Is the CCSD density matrix that of any state? Fluoroketene (FCHCO) with C1–C2 at 2.6 Å, (10e, 9o)

The model geometry is planar Cs, with these bond lengths in Å: C1–O 1.16; C1–C2 1.30; C2–F 1.34; C2–H 1.09. Angles: O–C1–C2 180°, F–C2–C1 126°, H–C2–C1 120°. From there C1–C2 is set to 2.6 Å, the pieces moving rigidly. H is the Coulomb Hamiltonian of 10 electrons in the 9 natural orbitals of a ¹A′ CASSCF/cc-pVDZ solution, with 10 inner orbitals (9 a′, 1 a″) kept full. This finite model is defined by its integrals in double precision, and its lower bounds say nothing about the continuum.

Orbitals (Cs labels; main atomic weights):
1 (a′): σ(C1–O, C1–C2); C1 2s 72%, C1 2p 13%
2 (a′): σ(C1–O); O 2p 56%, C1 2p 36%
3 (a′): in-plane π(C1–O); O 2p 72%, C1 2p 27%
4 (a″): π(C1–O); O 2p 72%, C1 2p 27%
5 (a′): on C2; C2 2s 49%, C2 2p 45%
6 (a″): C2 2pπ
7 (a″): π*(C1–O); C1 2p 68%, O 2p 25%
8 (a′): in-plane π*(C1–O); C1 2p 68%, O 2p 25%
9 (a′): σ*(C1–O); C1 2p 39%, O 2p 18%, C1 2s 16%, non-valence 12%

The determinant Φ with occupations |222220000⟩ lies at −250.4643 hartree. E is H's lowest singlet eigenvalue, in millihartree (mEh) from there, and −E will be called the correlation energy. Which positivity conditions do the CCSD moments break, and does that take the CCSD energy below E?

Energy bounds are rounded outwards (lower ones down, upper ones up), and the Hartree–Fock, MP2, CCSD and CCSD(T) energies towards E. The bounds' gaps, and the percentages that follow, come from the printed numbers.

⟨H⟩ is linear in the one- and two-electron density matrices (the moments), so its minimum under conditions that every state obeys is a lower bound, here certified in interval arithmetic. The minimizing moments are called the optimum. With annihilators a, occupations n = a†a and their total N, ⟨B†B⟩ ≥ 0 for any linear combination B of monomials aa (D), a†a† (Q) or a†a (G). For aaa (T1) or a†aa (T2), the three-electron terms cancel in ⟨B†B + BB†⟩ ≥ 0. The moments are spin-invariant, and obey the sum rules ⟨X(N − 10)⟩ = ⟨XS_z⟩ = 0 for X = 1 or a†a.

Full CI (2,688 ¹A′ functions) gives a state Ψ with the leading weights |222220000⟩ 0.888, |222202000⟩ 0.050, |221120110⟩ 0.015, |220220020⟩ 0.010, |222020200⟩ 0.010, |211220011⟩ 0.0059. Ψ proves E ≤ −161.740 and is numerically exact, so a lower bound's gap to that is its own slack. MP2, CCSD (iterated from the CISD amplitudes) and CCSD(T) are floating-point values for the same H, on the restricted Hartree–Fock solution that Φ relaxes to. Its HOMO–LUMO gap is 0.61 hartree. In mEh from Φ, it lies at −0.796, MP2 at −143.869, CCSD at −158.242 and CCSD(T) at −160.731.

The CCSD moments are symmetrized matrix elements between its left (Λ) and right states. They obey the sum rules and give its energy, but since the two states differ, squares need not be positive. Like the optima, they are uncertified. In this selection, n with no arrow counts both spins, and S is an orbital's spin.
rounded mean of | Ψ | CCSD | DQG+T1+T2 | DQG
n₁ | 1.989 | 1.990 | 1.988 | 1.977
n₂ | 1.980 | 1.981 | 1.980 | 1.976
n₃, n₄ | 1.952 | 1.956 | 1.951 | 1.945
n₅ | 1.892 | 1.893 | 1.892 | 1.884
n₆ | 0.107 | 0.106 | 0.107 | 0.124
n₇ | 0.053 | 0.048 | 0.054 | 0.063
n₈ | 0.053 | 0.048 | 0.054 | 0.064
n₉ | 0.021 | 0.020 | 0.021 | 0.022
a†₆↑a†₆↓a₅↓a₅↑ | −0.224 | −0.223 | −0.224 | −0.228
a†₈↑a†₈↓a₃↓a₃↑ | −0.105 | −0.103 | −0.106 | −0.113
a†₇↑a†₇↓a₄↓a₄↑ | −0.105 | −0.102 | −0.106 | −0.112
S₃·S₈ | −0.015 | −0.014 | −0.015 | −0.013
S₄·S₇ | −0.015 | −0.014 | −0.015 | −0.014

An eigenvalue is the least value of a condition's mean square over B with coefficients of norm 1. For the CCSD moments:
condition | eigenvalue | its operator B
D | −0.00015 | 0.70 a₈↓a₈↑ − 0.70 a₇↓a₇↑ + …
Q | −0.00019 | 0.74 a†₄↑a†₄↓ − 0.67 a†₃↑a†₃↓ + …
G | −0.00018 | 0.71 a†₄↑a₈↓ − 0.70 a†₃↑a₇↓ + …
T1 | −0.00010 | 0.75 a₈↓a₇↑a₁↑ − 0.55 a₈↑a₇↓a₁↑ − 0.20 a₈↑a₇↑a₁↓ + 0.18 a₉↓a₇↑a₃↑ − 0.15 a₉↓a₈↑a₄↑ + …
T2 | −0.00045 | 0.54 n₆↑a₅↑ + 0.54 n₆↓a₅↑ − 0.40 n₅↓a₅↑ − 0.33 a†₅↓a₆↓a₆↑ + 0.10 n₁↓a₁↑ + …

CCSD violates D, for example on orbitals 3 [in-plane π(C1–O)], 4 [π(C1–O)], 7 [π*(C1–O)] and 8 [in-plane π*(C1–O)]. Take B₁ = a₄↑a₃↑ and B₂ = a₈↑a₇↑.
rounded mean of | Ψ | CCSD
B₁†B₁ = n₃↑n₄↑ | 0.95571 | 0.95837
B₂†B₂ = n₇↑n₈↑ | 0.00373 | 0.00221
B₁†B₂ = a†₃↑a†₄↑a₈↑a₇↑ | −0.05032 | −0.04698
In the last column the cross term's size exceeds the Cauchy–Schwarz limit √(0.95837×0.00221) = 0.04602. For B = B₁ + 19B₂, ⟨B†B⟩ = 0.95837 + 361×0.00221 − 38×0.04698 = −0.02906, against 0.39008 in Ψ.

CCSD violates Q, for example on orbitals 3 [in-plane π(C1–O)], 4 [π(C1–O)], 7 [π*(C1–O)] and 8 [in-plane π*(C1–O)]. Take B₁ = a†₇↑a†₈↑ and B₂ = a†₃↑a†₄↑.
rounded mean of | Ψ | CCSD
B₁†B₁ = (1−n₇↑)(1−n₈↑) = 1 − n₇↑ − n₈↑ + n₇↑n₈↑ | 0.95039 | 0.95377
B₂†B₂ = (1−n₃↑)(1−n₄↑) = 1 − n₃↑ − n₄↑ + n₃↑n₄↑ | 0.00354 | 0.00222
B₁†B₂ = a₈↑a₇↑a†₃↑a†₄↑ = a†₃↑a†₄↑a₈↑a₇↑ | −0.05032 | −0.04698
In the last column the cross term's size exceeds the Cauchy–Schwarz limit √(0.95377×0.00222) = 0.04601. For B = B₁ + 19B₂, ⟨B†B⟩ = 0.95377 + 361×0.00222 − 38×0.04698 = −0.03005, against 0.31617 in Ψ.

CCSD violates G, for example on orbitals 3 [in-plane π(C1–O)], 4 [π(C1–O)], 7 [π*(C1–O)] and 8 [in-plane π*(C1–O)]. Take B₁ = a†₈↑a₄↓, B₂ = a†₇↑a₃↓ and B₃ = a†₃↑a₇↓.
rounded mean of | Ψ | CCSD
B₁†B₁ = n₄↓(1−n₈↑) = n₄↓ − n₄↓n₈↑ | 0.95579 | 0.95878
B₂†B₂ = n₃↓(1−n₇↑) = n₃↓ − n₃↓n₇↑ | 0.95576 | 0.95875
B₃†B₃ = (1−n₃↑)n₇↓ = n₇↓ − n₃↑n₇↓ | 0.00633 | 0.00490
B₁†B₂ = a†₄↓a₈↑a†₇↑a₃↓ = −a†₄↓a†₇↑a₈↑a₃↓ | −0.00164 | −0.00175
B₁†B₃ = a†₄↓a₈↑a†₃↑a₇↓ = a†₃↑a†₄↓a₈↑a₇↓ | −0.07148 | −0.06839
B₂†B₃ = a†₃↓a₇↑a†₃↑a₇↓ = −a†₃↑a†₃↓a₇↓a₇↑ | 0.01214 | 0.01252
For B = 4B₁ − B₂ + 53B₃, the last column gives ⟨B†B⟩ = 16×0.95878 + 0.95875 + 2809×0.00490 + 8×0.00175 − 424×0.06839 − 106×0.01252 = −0.24715, against 2.44813 in Ψ.

The lower bounds L are:
conditions | L | gap over −E | seconds
DQ | −1414.782 | 775% | 0.4
DQG | −173.484 | 7.3% | 0.7
DQG+T1 | −167.616 | 3.6% | 1.7
DQG+T1+T2 | −162.464 | 0.45% | 12
Each comes with an identity ⟨H⟩ − L = a sum of squares, which holds for any moments that obey the sum rules. Split by condition, the certificates found give, in mEh:
certificate | moments | D | Q | G | T1 | T2 | rounding | ⟨H⟩ − L
DQ | Ψ | 499.308 | 753.733 | – | – | – | 0.001 | 1253.042
DQ | CCSD | 495.702 | 760.839 | – | – | – | −0.001 | 1256.540
DQG | Ψ | 0.944 | 2.257 | 8.542 | – | – | 0.001 | 11.744
DQG | CCSD | 0.857 | 2.371 | 12.014 | – | – | 0.000 | 15.242
DQG+T1 | Ψ | 0.106 | 0.496 | 3.061 | 2.213 | – | 0.000 | 5.876
DQG+T1 | CCSD | 0.086 | 0.350 | 6.947 | 1.991 | – | 0.000 | 9.374
DQG+T1+T2 | Ψ | 0.000 | 0.006 | 0.290 | 0.002 | 0.424 | 0.002 | 0.724
DQG+T1+T2 | CCSD | 0.000 | 0.055 | 1.549 | 0.001 | 2.617 | 0.000 | 4.222

CCSD is at least 3.498 mEh above E (about 2.2% of −E), although no state has its moments. CCSD(T) is at least 1.009 mEh above E (about 0.62% of −E). MP2 is at least 17.871 mEh above E (about 11% of −E).